Local energies of the spin-(½, 1, ½) Ising trimerized chain with single-ion anisotropy and a field along x

Each cell n ∈ ℤ has spins aₙ, bₙ and cₙ of lengths ½, 1 and ½ (ħ = 1), and

H = Σₙ [aᶻₙbᶻₙ + bᶻₙcᶻₙ + 0.75 cᶻₙaᶻₙ₊₁ + 2 (bᶻₙ)² − aˣₙ − bˣₙ − cˣₙ].

Bound the ground-state energy per cell, e, by Barta's inequality with Jastrow functions.

Bounds are rounded outwards (lower ones down, upper ones and ⟨H⟩ up). Gaps come from the printed bounds.

No off-diagonal element in the z basis is positive. The ground state is then nonnegative, so for any ψ > 0, e is an average of the local energy Hψ/ψ per cell over configurations, and at least its minimum. For spins of length s and z component m, put ψ = φ Π √binomial(2s, s + m). A step from m to m ± 1 then contributes s ∓ m in place of a square root. A pattern lists the sites in the order a₁, b₁, c₁, a₂, … and repeats. In patterns, +, 0 and − are m = 1, 0 and −1.

For φ = 1 the local energy is 1.1875 on ↑+↑, −0.1875 on ↑+↓, −1.8125 on ↑0↑, −2.1875 on ↑0↓ and −0.8125 on ↑−↑, and a search of all patterns finds nothing lower than −2.1875.

For φ = Πₙ u^((bᶻₙ)²), lowering aᶻₙ multiplies φ by 1; lowering bᶻₙ, by u^(−2bᶻₙ + 1); lowering cᶻₙ, by 1 (with the values before the move).

pattern | local energy | at u = 5/8
↑+↑ | 2.1875 − u⁻¹ | 0.5875
↑+↓ | 0.8125 − u⁻¹ | −0.7875
↑0↑ | −0.8125 − u | −1.4375
↑0↓ | −1.1875 − u | −1.8125
↑−↑↓+↓ | −0.1875 − u⁻¹ | −1.7875

Each piece of the local energy depends on at most two consecutive spins, so a configuration is a path through overlapping words, and the lowest is a cycle. The table shows a few, including the lowest from a search of them all, the pattern ↑0↓, so e ≥ −1.8125.

For φ = Πₙ u^(2 (aᶻₙbᶻₙ + bᶻₙcᶻₙ)) v^((bᶻₙ)²) w^(2 cᶻₙaᶻₙ₊₁), lowering aᶻₙ multiplies φ by u^(−2bᶻₙ) w^(−2cᶻₙ₋₁); lowering bᶻₙ, by u^(−2aᶻₙ − 2cᶻₙ) v^(−2bᶻₙ + 1); lowering cᶻₙ, by u^(−2bᶻₙ) w^(−2aᶻₙ₊₁).

pattern | local energy | at u = 13/15, v = 4/9, w = 9/11
↑+↑ | 3.1875 − u⁻²v⁻¹ − u⁻²w⁻¹ | −1.4353
↑+↓ | 1.8125 − 0.5(u⁻²w + u²w) − v⁻¹ | −1.2894
↑0↑ | 0.1875 − 0.5(u⁻²v + u²v) − w⁻¹ | −1.4975
↑0↓ | −0.1875 − w − v | −1.4501
↑0↑↓0↓ | −0.1875 − 0.5(u⁻²v + u²v) − w | −1.4685
↑−↑↓+↓ | 0.8125 − u²v⁻¹ − u²w | −1.4920

With words of three spins, the search finds no cycle below the pattern ↑0↑, so e ≥ −1.4975.

A matrix-product state of bond dimension 8 gives e ≤ −1.455008. Each row below optimizes one factor for every product of z components of its type and of even degree. Distances count places in the order above. The factors printed above were simplified, so a row of the same type can do better. A gap is the distance to −1.455008 as a fraction of that bound's depth below the infinite-temperature energy of 4/3.

products | factors | e ≥ | gap | some lowest patterns | ⟨H⟩ in ψ | time
one site | 1 | −1.806 | 13% | ↓0↑, ↑−↑↓+↓ | −1.341 | 0.01 s
pairs, distance ≤ 1 | 4 | −1.480 | 0.90% | ↑+↑, ↑0↑, ↓0↓ | −1.45428 | 0.01 s
pairs, distance ≤ 2 | 7 | −1.466 | 0.39% | ↑+↑↓−↓, ↑0↑↓0↓, ↑0↓↓0↑ | −1.45483 | 0.04 s
pairs, distance ≤ 3 | 10 | −1.4620 | 0.25% | ↑0↑↓+↓, ↑0↑↓0↓, ↑−↑↓+↓ | −1.45484 | 0.04 s
pairs, distance ≤ 4 | 13 | −1.4617 | 0.24% | ↑0↑, ↑0↓, ↑+↑↓+↓ | −1.45484 | 0.2 s
pairs, distance ≤ 5 | 16 | −1.4616 | 0.24% | ↑0↑, ↑0↓, ↓0↑ | not computed | 0.7 s
degree ≤ 4, distance ≤ 2 | 10 | −1.4606 | 0.20% | ↑+↑↓−↓, ↑+↓↓−↑, ↑0↑↓0↓ | −1.45497 | 0.04 s
degree ≤ 4, distance ≤ 3 | 23 | −1.45571 | 0.025% | ↑+↑, ↑+↑↑0↑, ↑0↑↓+↓ | −1.455008 | 0.2 s

So local energies and that state give −1.45571 ≤ e ≤ −1.455008. The lower bound comes from the optimized factors of the row “degree ≤ 4, distance ≤ 3”, by a separate certificate that is not printed. For comparison, locally translation-invariant density matrices on six spins give e ≥ −1.455055 (0.3 s), a gap of 0.000047, which is 15 times narrower than the 0.000702 of local energies. Altogether, with those density matrices, −1.455055 ≤ e ≤ −1.455008.